Carrying a lower bound's operators from one geometry to the next: one Mg–N σ bond and two unpaired electrons of MgN⁺ at 1.95 Å

MgN⁺, with its nuclei 1.95 Å apart along z. We keep 4 electrons in 4 atom-centred combinations of ROHF/cc-pVTZ orbitals of the triplet, and freeze the other 14. They are 1 = s(Mg), 2 = sp(N→Mg), 3 = px(N), 4 = py(N).

Let a_p and b_p remove an up and a down electron from orbital p, and E_pq = a_p†a_q + b_p†b_q. Then H = Σ h_pq E_pq + ½ Σ (pq|rs) (E_pq E_rs − δ_qr E_ps) is defined by these rounded integrals, with h_pq = h_qp and (pq|rs) = (qp|rs) = (rs|pq). Any others are set to zero. That can drop small repulsion integrals, apart from their mean field, which we add to h. With that and the rounding, this H is only a model of the active space. Energies are in millihartree.
h11 = −1390, h22 = −2587, h33 = −2275, h44 = −2275, h12 = −214
(11|11) = 313, (11|22) = 326, (11|33) = 292, (11|44) = 292, (22|22) = 812, (22|33) = 630, (22|44) = 630, (33|33) = 656, (33|44) = 591, (44|44) = 656
(12|12) = 13, (13|13) = 13, (14|14) = 13, (23|23) = 60, (24|24) = 60, (34|34) = 32
(11|12) = 24, (22|12) = 12
(13|23) = 9, (14|24) = 9

E₀ is the lowest energy of this finite-basis H for 4 electrons with total spin 1. ⟨H⟩ is linear in the moments γ_pq = ⟨E_pq⟩ and Γ(pq|rs) = ⟨E_pq E_rs⟩ − δ_qr γ_ps, the spin-free one- and two-electron reduced density matrices (RDMs). As H is real, we can take the state to be real, with γ_pq = γ_qp and Γ(pq|rs) = Γ(rs|pq) = Γ(qp|sr). Minimizing ⟨H⟩ over all values of the moments that meet a chosen set of necessary conditions is a semidefinite program, and gives a lower bound (the variational 2-RDM method, or bootstrap).

Our operators are the excitations E_pq, the triplet excitations M_pq = √6 b_p†a_q, the singlet pairs S_pq = b_q a_p + b_p a_q, the triplet pairs T_pq = √6 a_q a_p, the hole pairs S† and T†, and c_p = √2 a_p and c†. The square roots only clear fractions. Averaging a state over all directions of its spin leaves γ and Γ unchanged, so we always do so, for trial states too. Then γ and Γ determine the averages of our operators' products. Normal ordering gives
⟨E_pq†E_rs⟩ = δ_pr γ_qs + Γ(qp|rs)
⟨M_pq†M_rs⟩ = 3δ_pr γ_qs − Γ(qp|rs) − 2Γ(qs|rp)
⟨S_pq†S_rs⟩ = Γ(pr|qs) + Γ(ps|qr)

The N-representability conditions that we impose are:
- Sum rules, two for the number of electrons and one for the total spin: Σ γ_pp = 4, Σ_r Γ(pq|rr) = 3γ_pq and Σ Γ(pq|qp) = −4.
- Box bounds: 0 ≤ γ_pp ≤ 2, 0 ≤ Γ(pp|qq) ≤ 4, and any other γ is within ±1 and Γ within ±2.
- ⟨A†A⟩ ≥ 0 for each single operator A above.
- The square O†O has ⟨O†O⟩ ≥ 0 for every real combination O of the operators in a chosen basis, so that their moment matrix ⟨A†B⟩ is positive semidefinite. It has a block for each type of operator, and the constant 1 counts as type E. Complete blocks give the P (S, T), Q (S†, T†) and G (E, M) conditions.

This H is small enough to diagonalize, so we do that first. To make a trial state, we take the main kets of the exact lowest state, and optimize and round their amplitudes. This trial state, which we don't normalize, gives an upper bound. In its kets, pq creates the singlet pair a_p†b_q† + a_q†b_p†, pp creates a_p†b_p†, and a lone p creates a_p†.
ψ = 50|22 3 4⟩ + 39|12 3 4⟩ + 15|11 3 4⟩ + 3|23 1 4⟩ − 3|24 1 3⟩
Its energy is U ≈ −6245.903, and its correlation energy, counted from the determinant of its most occupied natural orbitals, is 13.6. The orbitals hold 0.58, 1.42, 1.00 and 1.00 electrons. By the gap we mean U minus the lower bound, and by a gain or loss a rise or fall of the lower bound. We also solve with complete blocks beforehand, and use that bound and E₀ to judge our progress and decide when to stop.

We start with these operators in the basis:
Complete blocks: S†, T†
The bound is then −6268.42.

At each step we look for single operators or small groups that would rule out the current minimizer, and shortlist them, mainly by cheap estimates that use ψ. We try each candidate by solving again, and keep the one that raises the bound most per operator. Those that we show or work through are picked afterwards: the winner, and a sample that favours large gains and violations. Choices are made before rounding, and ties or very near ties are broken arbitrarily. Gains, losses and computed bounds follow from the rounded gaps, so a very small gain or loss shows as zero. Moments, matrix entries, weights and other diagnostics are each rounded from unrounded values, so they can disagree in the last digits, or show as zero when small. Numbers are computed in floating point unless they are called proved. Proved bounds are rounded outwards, and the windows between them come from the printed numbers, as do percentages. By the minimizer we mean the optimal moments, taken near their analytic centre if they aren't unique.

In tables, O combines the new operators, and perhaps some already in the basis, so that its square has a negative average at the minimizer.

Steps 1 to 5, showing only what we keep:
step | gap | add | O | ⟨O†O⟩ | in ψ | gain
1 | 22.52 | S11, S22 | S11 − 0.3 S22 | −0.22 | 0 | 7.94
2 | 14.58 | M12, M22 | M22 + 0.8 M12 | −0.17 | 0.047 | 2.01
3 | 12.57 | S12 | S12 − 0.8 S22 | −0.68 | 0.012 | 1.49
4 | 11.08 | S33 | S11 + S33 − 0.5 S12 | −0.80 | 0.007 | 0.69
5 | 10.39 | S44 | S44 + 0.8 S11 | −0.62 | 0.11 | 1.85

The dual solution is a certificate: it writes ⟨H⟩ as the bound plus nonnegative terms, such as weighted squares. A term's slack is its value in ψ, so the slacks add up to the gap and show where the bound, or ψ, falls short. In a tight certificate, an operator's square can therefore have a large weight only if the operator nearly annihilates ψ. A certificate's split into squares isn't unique, so squares that we quote in different places can come from different splits.

Step 6. The gap is 8.54. We try 12 candidates, and show 9.
Slack in each block or other part of the certificate, leaving out any that rounds to zero: single operators 0.6, M 1.3, S 0.1, S† 4.3, T† 2.2.
Terms with most slack, taking at most one from each block: the square of S23† + 0.52 S24† + 0.34 S13† + 0.18 S14† with weight 48 has 1.9; the square of M22 + 0.77 M12 with weight 38 has 1.3.
The off-diagonal moments that lower the minimizer's energy most, relative to ψ, are Γ(23|32) = −0.90 (−0.79 in ψ; coefficient 60 in ⟨H⟩, counting every term with this moment), Γ(24|42) = −0.90 (−0.79 in ψ; coefficient 60 in ⟨H⟩) and Γ(11|12) = 0.194 (0.202 in ψ; coefficient 48 in ⟨H⟩).
add | O | ⟨O†O⟩ | in ψ | gain
E41, E42 | E41 − E42 | −0.14 | 0.054 | 0.00
M11, M21, M44 | M21 + 0.4 M11 + 0.1 M44 | −0.052 | 0.018 | 2.20
M21, M33, M44 | M21 − 0.4 M22 + 0.1 M33 + 0.1 M44 | −0.085 | 0.041 | 5.45
M21, M44 | M21 − 0.4 M22 + 0.1 M44 | −0.052 | 0.019 | 0.89
M33 | M22 + 0.76 M12 − 0.06 M33 | −0.011 | 0.032 | 0.09
M33, M44 | M22 + 0.76 M12 − 0.05 M33 − 0.05 M44 | −0.017 | 0.033 | 0.76
M44 | M22 + 0.76 M12 − 0.06 M44 | −0.011 | 0.032 | 0.09
S13, S23 | S13 − S23 | −0.14 | 0.054 | 0.00
S14, S24 | S14 − S24 | −0.14 | 0.054 | 0.00
We keep M21, M33 and M44.

With 10 operators added, the gap is 3.09. We stop here, and accept this gap against the 1.394 that complete blocks would leave. We try removing each operator in turn, and drop S34†, T12†, T13†, T14†, T23†, T24† and T34†, which add little. The gap is then 3.09.

The sum-of-squares certificate for the conditions that we chose, rounded to rational numbers and verified in exact arithmetic, proves E₀ ≥ −6248.99. These are some of its main squares:
weight | operator | slack
70 | S12 − 0.66 S22 − 0.24 S11 − 0.06 S33 + … | 0.02
69 | S22† − 0.26 S11† + 0.18 S33† + 0.18 S44† + … | 0.01
66 | M21 − 0.72 M22 − 0.22 M12 + 0.08 M33 + … | 1.24
49 | S12† + 0.73 S11† + 0.16 S33† + 0.16 S44† | 0.01
The operator S12 − 0.6 S22 takes an electron from the antibonding combination of s(Mg) and sp(N→Mg), φ1 − 0.6φ2 (where φ_p is orbital p), which holds only 0.03 electrons. So its square averages to only 0.027 in ψ, against 1.0 for S12 alone.
To see why S22† and S11† go together, note that S22†|11 3 4⟩ = S11†|22 3 4⟩. These kets have amplitudes 15 and 50 in ψ, so they cancel in S22† − 0.3 S11†. Its square averages to 0 in ψ, against 0.17 for S22† alone.
The operator M21 − 0.6 M22 takes an electron from the antibonding combination of s(Mg) and sp(N→Mg), φ1 − 0.6φ2, which holds only 0.03 electrons. So its square averages to only 0.070 in ψ, against 0.27 for M21 alone.

With the trial state, we have proved −6248.99 ≤ E₀ ≤ −6245.90, a window of 3.09, or 23% of ψ's correlation energy. Our earlier diagonalization gave E₀ ≈ −6245.95, so the lower bound is off by 3.04 and the upper by 0.05.

The next geometry: one Mg–N σ bond and two unpaired electrons of MgN⁺ at 2.55 Å. The orbitals are now 1 = s(Mg), 2 = p(N→Mg), 3 = px(N), 4 = py(N). We number each geometry's orbitals to match the last as well as we can, by their names, integrals and mean-field density, and carry each operator over by those numbers. H now has these integrals:
h11 = −1252, h22 = −2230, h33 = −2169, h44 = −2169, h12 = −75
(11|11) = 323, (11|22) = 262, (11|33) = 240, (11|44) = 240, (22|22) = 724, (22|33) = 632, (22|44) = 632, (33|33) = 699, (33|44) = 629, (44|44) = 699
(12|12) = 8, (13|13) = 3, (14|14) = 3, (23|23) = 40, (24|24) = 40, (34|34) = 35
(11|12) = 15, (22|12) = −12, (33|12) = −16, (44|12) = −16

As before, we first diagonalize H, solve with complete blocks, and make a trial state:
ψ = 50|12 3 4⟩ + 27|22 3 4⟩ + 17|11 3 4⟩ + 9|23 1 4⟩ − 9|24 1 3⟩
Its energy is U ≈ −5389.336, and its correlation energy, counted from the determinant of its most occupied natural orbitals, is 51. The orbitals hold 0.91, 1.09, 1.00 and 1.00 electrons.

With the same 19 operators, the bound is −5400.04 and the gap is 10.70. This is what removing some of them would lose, for the last H and for this one:
operator | loss before | loss now
M12 | 0.25 | 0.06
M21 | 7.80 | 10.06
M22 | 1.62 | 3.15
M44 | 5.27 | 6.06
S22† | 9.56 | 3.46
S23† | 6.17 | 3.48
S24† | 6.17 | 3.48
S33† | 29.9 | 2.33

Step 1. The gap is 10.70. We try 10 candidates, and show 8.
Slack by part: single operators 2.3, M 4.5, S 0.1, S† 3.8.
(a) The minimizer has Γ(11|44) = 0.961 (0.91 in ψ), Γ(11|22) = 0.73 (0.78 in ψ), γ11 = 0.93, γ22 = 1.07, γ44 = 1, Γ(11|11) = 0.13, Γ(22|22) = 0.27, Γ(22|44) = 1.105 and Γ(44|44) = 0. For O = E44 − 0.5 E11 − 0.5 E22,
⟨O†O⟩ = [γ44 + Γ(44|44)] + 0.25[γ11 + Γ(11|11)] + 0.25[γ22 + Γ(22|22)] − Γ(11|44) − Γ(22|44) + 0.5Γ(11|22) = 1.000 + 0.265 + 0.335 − 0.961 − 1.105 + 0.365 = −0.101, against 0 in ψ.
Adding E11, E22 and E44 gains 2.38.
(b) The minimizer has Γ(13|32) = −0.24 (−0.35 in ψ; coefficient 0 in ⟨H⟩) and Γ(14|42) = −0.24 (−0.35 in ψ; coefficient 0 in ⟨H⟩). For A = M21, B = M11, C = M33 and D = M44,
⟨A†A⟩ = 3γ11 − 2Γ(11|22) − Γ(12|21) = 0.589
⟨A†B⟩ = −3Γ(11|12) = −0.927, ⟨B†B⟩ = 3γ11 − 3Γ(11|11) = 2.393
⟨A†C⟩ = −Γ(12|33) − 2Γ(13|32) = −0.285, ⟨B†C⟩ = −Γ(11|33) − 2Γ(13|31) = −0.917, ⟨C†C⟩ = 3γ33 − 3Γ(33|33) = 3
⟨A†D⟩ = −Γ(12|44) − 2Γ(14|42) = −0.285, ⟨B†D⟩ = −Γ(11|44) − 2Γ(14|41) = −0.917, ⟨C†D⟩ = −Γ(33|44) − 2Γ(34|43) = 0.93, ⟨D†D⟩ = 3γ44 − 3Γ(44|44) = 3
So O = A + 0.5B + 0.2C + 0.2D has ⟨O†O⟩ = −0.020, against 0.19 in ψ.
Adding M11 gains 1.34.
Gains from other candidates: E11, E22 and E33 → 2.38; E13 and E23 → 0.00; E31 and E32 → 0.36; E41 and E42 → 0.36; S13 and S23 → 0.00; S14 and S24 → 0.00.
We keep M11, which flips the spin in s(Mg). Note that M21|11 3 4⟩ = −M11|12 3 4⟩. These kets have amplitudes 17 and 50 in ψ, so they cancel in M21 + 0.34 M11. Its square averages to 0.17 in ψ, against 0.51 for M21 alone. The new certificate has M11 in the square of M21 + 0.43 M11 − 0.33 M12 − 0.3 M22 + …, with weight 23.

Step 2. The gap is 9.36. We try 9 candidates.
(a) The minimizer has Γ(24|42) = −0.97 (−0.83 in ψ; coefficient 40 in ⟨H⟩), Γ(14|42) = −0.25 (−0.35 in ψ; coefficient 0 in ⟨H⟩), Γ(11|44) = 0.96, Γ(12|44) = 0.74, Γ(14|41) = −0.03 and Γ(22|44) = 1.11. For O = S24 − 0.5 S14,
⟨O†O⟩ = [Γ(22|44) + Γ(24|42)] + 0.25[Γ(11|44) + Γ(14|41)] − [Γ(12|44) + Γ(14|42)] = 0.140 + 0.233 − 0.490 = −0.117, against 0.046 in ψ.
Adding S14 and S24 gains 0.02, though neither helps alone.
(b) The minimizer has Γ(33|44) = 0.93 (1.00 in ψ) and Γ(11|33) = 0.96 (0.91 in ψ). For A = E11, B = E22, C = E33 and D = E44,
⟨A†A⟩ = γ11 + Γ(11|11) = 1.04
⟨A†B⟩ = Γ(11|22) = 0.73, ⟨B†B⟩ = γ22 + Γ(22|22) = 1.35
⟨A†C⟩ = Γ(11|33) = 0.96, ⟨B†C⟩ = Γ(22|33) = 1.11, ⟨C†C⟩ = γ33 + Γ(33|33) = 1
⟨A†D⟩ = Γ(11|44) = 0.96, ⟨B†D⟩ = Γ(22|44) = 1.11, ⟨C†D⟩ = Γ(33|44) = 0.93, ⟨D†D⟩ = γ44 + Γ(44|44) = 1
So O = A + B − C − D has ⟨O†O⟩ = −0.57, against 0 in ψ.
Adding E11, E22, E33 and E44 gains 4.25.
Gains from other candidates: E11, E22 and E33 → 2.25; E11, E22 and E44 → 2.25; E13 and E23 → 0.00; E14 and E24 → 0.00; E31 and E32 → 0.00; E41 and E42 → 0.00; S13 and S23 → 0.02.
We keep E11, E22, E33 and E44. The sum E11 + E22 counts the electrons in s(Mg) and p(N→Mg) together, and that number fluctuates much less than its parts: its variance is 0 in ψ, against 0.21 for E22 alone. The new certificate has E22 in the square of E11 − 0.95 E33 − 0.95 E44 + 0.92 E22, with weight 10.

With 5 operators added, the gap is 5.11. We stop here, and accept this gap against the 4.64 that complete blocks would leave. We try removing each operator in turn, but drop none.

The sum-of-squares certificate for the conditions that we chose, rounded to rational numbers and verified in exact arithmetic, proves E₀ ≥ −5394.45. These are some of its main squares:
weight | operator | slack
68 | S11† + 0.49 S12† − 0.29 S22† − 0.04 S33† + … | 0.2
36 | M21 − 0.54 M12 + 0.42 M11 − 0.39 M22 + … | 3.2
28 | S11 − 0.27 S22 − 0.22 S12 + 0.13 S33 + … | 0.01
18 | S23† + 0.32 S13† | 0.8
Note that S11†|22 3 4⟩ = −S12†|12 3 4⟩. These kets have amplitudes 27 and 50 in ψ, so they cancel in S11† + 0.54 S12†. Its square averages to 0.020 in ψ, against 0.62 for S11† alone.

With the trial state, we have proved −5394.45 ≤ E₀ ≤ −5389.33, a window of 5.12, or 10% of ψ's correlation energy. Our earlier diagonalization gave E₀ ≈ −5389.38, so the lower bound is off by 5.07 and the upper by 0.05.

The next geometry: one Mg–N σ bond and two unpaired electrons of MgN⁺ at 3.00 Å. H now has these integrals:
h11 = −1149, h22 = −2123, h33 = −2115, h44 = −2115, h12 = −28
(11|11) = 314, (11|22) = 220, (11|33) = 206, (11|44) = 206, (22|22) = 706, (22|33) = 637, (22|44) = 637, (33|33) = 719, (33|44) = 646, (44|44) = 719
(12|12) = 5, (23|23) = 37, (24|24) = 37, (34|34) = 36
(11|12) = 8, (22|12) = −16, (33|12) = −17, (44|12) = −17

As before, we first diagonalize H, solve with complete blocks, and make a trial state:
ψ = 20|12 3 4⟩ + 6|22 3 4⟩ + 5|11 3 4⟩ + 5|23 1 4⟩ − 5|24 1 3⟩
Its energy is U ≈ −5092.596, and its correlation energy, counted from the determinant of its most occupied natural orbitals, is 89. The orbitals hold 0.98, 1.02, 1.00 and 1.00 electrons.

With the same 24 operators, the bound is −5099.50 and the gap is 6.90. This is what removing some of them would lose, for the last H and for this one:
operator | loss before | loss now
M11 | 3.21 | 1.14
M22 | 1.94 | 0.32
M44 | 10.93 | 5.10
S11 | 6.22 | 6.61
S12 | 2.65 | 7.37
S44 | 1.31 | 0.58
S22† | 0.78 | 0.14
S44† | 3.18 | 0.81

We add nothing here, and accept this gap against the 4.70 that complete blocks would leave. We try removing each operator in turn, and drop E33, which adds little. The gap is then 6.90.

The sum-of-squares certificate for the conditions that we chose, rounded to rational numbers and verified in exact arithmetic, proves E₀ ≥ −5099.50. These are some of its main squares:
weight | operator | slack
86 | S11† + 0.35 S12† + 0.04 S44† + 0.03 S33† + … | 0.4
35 | S11 − 0.27 S12 − 0.17 S22 − 0.09 S44 + … | 0.0001
17 | M21 + 0.36 M11 − 0.21 M12 + 0.18 M33 + … | 4.7
14 | S22 + 0.51 S44 + 0.46 S33 − 0.35 S12 | 0.1
Note that S11†|22 3 4⟩ = −S12†|12 3 4⟩. These kets have amplitudes 6 and 20 in ψ, so they cancel in S11† + 0.3 S12†. Its square averages to 0.015 in ψ, against 0.24 for S11† alone.

With the trial state, we have proved −5099.50 ≤ E₀ ≤ −5092.59, a window of 6.91, or 7.8% of ψ's correlation energy. Our earlier diagonalization gave E₀ ≈ −5092.80, so the lower bound is off by 6.70 and the upper by 0.21.

Here is a summary, with the gap that each H has if we give it the final basis, or complete blocks:
distance in Å | gap at first | added | dropped | kept | gap then | with the final basis | with complete blocks
1.95 | 22.52 | 10 | 7 | 19 | 3.09 | 2.052 | 1.394
2.55 | 10.70 | 5 | 0 | 24 | 5.11 | 7.11 | 4.64
3 | 6.90 | 0 | 1 | 23 | 6.90 | 6.90 | 4.70